The spectral gap from a supersymmetric partner

(a) On the line let W = −(1/4)e^(−2x) + 2e^x and H₋ = −d²/dx² + W² − W′. Bound the gap Δ above its ground state.
(b) As in (a), with W = −e^(−2x) + 2e^x.
(c) As in (a), with W = −3e^(−2x) + 2e^x.

Bounds are rounded outwards (lower ones down, upper ones up). Percentages come from the rounded numbers as printed.

(a) With Q = d/dx + W, H₋ = Q†Q annihilates the normalizable exp(−∫W). QQ† has the same spectrum without that zero, so Δ is the lowest level of H = QQ† = −d²/dx² + V, with V = W² + W′. Put y = e^(−x) > 0, so that y′ = −y and V = y⁴/16 + y²/2 − y + 2/y + 4/y².

As H = H₋ + 2W′ and
  y(2W′ − 19/4) = y³ − 19y/4 + 4 = (y − 5/4)²(y + 39/16) + (1/16)(y − 7/4)² ≥ 0
the Bakry–Émery bound is Δ ≥ 19/4 = 4.75.

For real w(x), integrating ‖ψ′ + wψ‖² by parts gives H = A†A + U, with A = d/dx + w and U = V + w′ − w². As A†A ≥ 0, Δ ≥ inf U, and a number lies under U if the difference can be written with no negative term.

With w = by + a, U = y⁴/16 + (1/2 − b²)y² − (2ab + b + 1)y − a² + 2/y + 4/y², and inf U is largest near a = 3.00 and b = −1.91. For w = 17/6 − 11y/6,
  w′ = 11y/6 and w² = 121y²/36 − 187y/18 + 289/36
  U = y⁴/16 − 103y²/36 + 101y/9 − 289/36 + 2/y + 4/y²
  y²(U − 23/4) = y⁶/16 − 103y⁴/36 + 101y³/9 − 124y²/9 + 2y + 4 = (y − 4/3)²[y(y − 3)²(y/16 + 13/24) + (23/144)(y − 149/69)² + 1309/9936] + (y − 377/243)² + 2051/59049 ≥ 0
so Δ ≥ 23/4 = 5.75.

No orthogonality is needed for an upper bound on the partner. Take ψ = φ = y⁴ e^(−9y/4), so that ψ′/φ = 9y/4 − 4. Averaging over the normalized φ², ⟨yⁿ⁺¹⟩/⟨yⁿ⟩ = 2(n + 8)/9, so ⟨1/y²⟩ = 27/56, ⟨1/y⟩ = 9/14, ⟨y⟩ = 16/9, ⟨y²⟩ = 32/9 and ⟨y⁴⟩ = 14080/729. Then
  kinetic = ⟨81y²/16 − 18y + 16⟩ = 18 − 32 + 16 = 2
  potential = ⟨y⁴/16 + y²/2 − y + 2/y + 4/y²⟩ = 880/729 + 16/9 − 16/9 + 9/7 + 27/14 = 45125/10206
and Δ ≤ 2 + 45125/10206 = 65537/10206 < 6.43.

So 5.75 ≤ Δ ≤ 6.43, a gap of 11% of Δ itself. Numerically (uncertified) Δ ≈ 6.331. On the same scale the lower bounds 4.75 and 5.75 miss it by 25% and 9.2%, and the upper by 1.6%.

(b) Put y = e^(−x) > 0, so that y′ = −y and V = y⁴ + 2y² − 4y + 2/y + 4/y².

As H = H₋ + 2W′ and
  y(2W′ − 15/2) = 4y³ − 15y/2 + 4 = 4y(y − 3/4)² + 6(y − 13/16)² + 5/128 ≥ 0
the Bakry–Émery bound is Δ ≥ 15/2 = 7.5.

With w = by + a, U = y⁴ + (2 − b²)y² − (2ab + b + 4)y − a² + 2/y + 4/y², and inf U is largest near a = 4.72 and b = −4.45. For w = 77/16 − 9y/2,
  w′ = 9y/2 and w² = 81y²/4 − 693y/16 + 5929/256
  U = y⁴ − 73y²/4 + 701y/16 − 5929/256 + 2/y + 4/y²
  y²(U − 37/4) = y⁶ − 73y⁴/4 + 701y³/16 − 8297y²/256 + 2y + 4 = (y − 7/8)²[y(y − 15/8)²(y + 11/2) + (37/32)(y − 17/8)² + 2899y/21952 + 331/100352] + 33y³/43904 + 9805y²/200704 ≥ 0
so Δ ≥ 37/4 = 9.25.

With w = ky + b + a/y, U = y⁴ + (2 − k²)y² − (2bk + k + 4)y − 2ak − b² + (−2ab + a + 2)/y + (4 − a²)/y², and inf U is largest near a = 1.29, b = 2.69 and k = −3.57. For w = −18y/5 + 14/5 + 6/(5y),
  w′ = 18y/5 + 6/(5y) and w² = 324y²/25 − 504y/25 − 4/5 + 168/(25y) + 36/(25y²)
  U = y⁴ − 274y²/25 + 494y/25 + 4/5 − 88/(25y) + 64/(25y²)
  y²(U − 479/50) = y⁶ − 274y⁴/25 + 494y³/25 − 439y²/50 − 88y/25 + 64/25 = (y − 4/5)²[y(y − 7/5)²(y + 22/5) + (33/25)(y − 272/165)² + 6506/119625] + (289/1450)(y − 456/425)² ≥ 0
so Δ ≥ 479/50 = 9.58.

Take ψ = φ = y^(11/2) e^(−5y), so that ψ′/φ = 5y − 11/2. Averaging over the normalized φ², ⟨yⁿ⁺¹⟩/⟨yⁿ⟩ = (n + 11)/10, so ⟨1/y²⟩ = 10/9, ⟨1/y⟩ = 1, ⟨y⟩ = 11/10, ⟨y²⟩ = 33/25 and ⟨y⁴⟩ = 3003/1250. Then
  kinetic = ⟨25y² − 55y + 121/4⟩ = 33 − 121/2 + 121/4 = 11/4
  potential = ⟨y⁴ + 2y² − 4y + 2/y + 4/y²⟩ = 3003/1250 + 66/25 − 22/5 + 2 + 40/9 = 79727/11250
and Δ ≤ 11/4 + 79727/11250 < 9.837.

So 9.580 ≤ Δ ≤ 9.837, a gap of 2.6% of Δ itself. Numerically (uncertified) Δ ≈ 9.7940. On the same scale the lower bounds 7.500, 9.250 and 9.580 miss it by 23%, 5.6% and 2.2%, and the upper by 0.44%.

(c) Put y = e^(−x) > 0, so that y′ = −y and V = 9y⁴ + 6y² − 12y + 2/y + 4/y².

As H = H₋ + 2W′ and
  y(2W′ − 87/8) = 12y³ − 87y/8 + 4 = (y − 11/20)²(12y + 66/5) + 3y/200 + 7/1000 ≥ 0
the Bakry–Émery bound is Δ ≥ 87/8 > 10.87.

With w = by + a, U = 9y⁴ + (6 − b²)y² − (2ab + b + 12)y − a² + 2/y + 4/y², and inf U is largest near a = 6.80 and b = −8.83. For w = 27/4 − 35y/4,
  w′ = 35y/4 and w² = 1225y²/16 − 945y/8 + 729/16
  U = 9y⁴ − 1129y²/16 + 919y/8 − 729/16 + 2/y + 4/y²
  y²(U − 67/5) = 9y⁶ − 1129y⁴/16 + 919y³/8 − 4717y²/80 + 2y + 4 = (y − 2/3)²[(y − 7/6)²(9y² + 33y + 99/16) + 47y/48 + 37/64] + 7y²/720 + y/54 ≥ 0
so Δ ≥ 67/5 = 13.4.

Take ψ = φ = y⁸ e^(−10y), so that ψ′/φ = 10y − 8. Averaging over the normalized φ², ⟨yⁿ⁺¹⟩/⟨yⁿ⟩ = (n + 16)/20, so ⟨1/y²⟩ = 40/21, ⟨1/y⟩ = 4/3, ⟨y⟩ = 4/5, ⟨y²⟩ = 17/25 and ⟨y⁴⟩ = 2907/5000. Then
  kinetic = ⟨100y² − 160y + 64⟩ = 68 − 128 + 64 = 4
  potential = ⟨9y⁴ + 6y² − 12y + 2/y + 4/y²⟩ = 26163/5000 + 102/25 − 48/5 + 8/3 + 160/21 = 349941/35000
and Δ ≤ 4 + 349941/35000 < 14.00.

So 13.40 ≤ Δ ≤ 14.00, a gap of 4.3% of Δ itself. Numerically (uncertified) Δ ≈ 13.955. On the same scale the lower bounds 10.87 and 13.40 miss it by 22% and 4.0%, and the upper by 0.32%.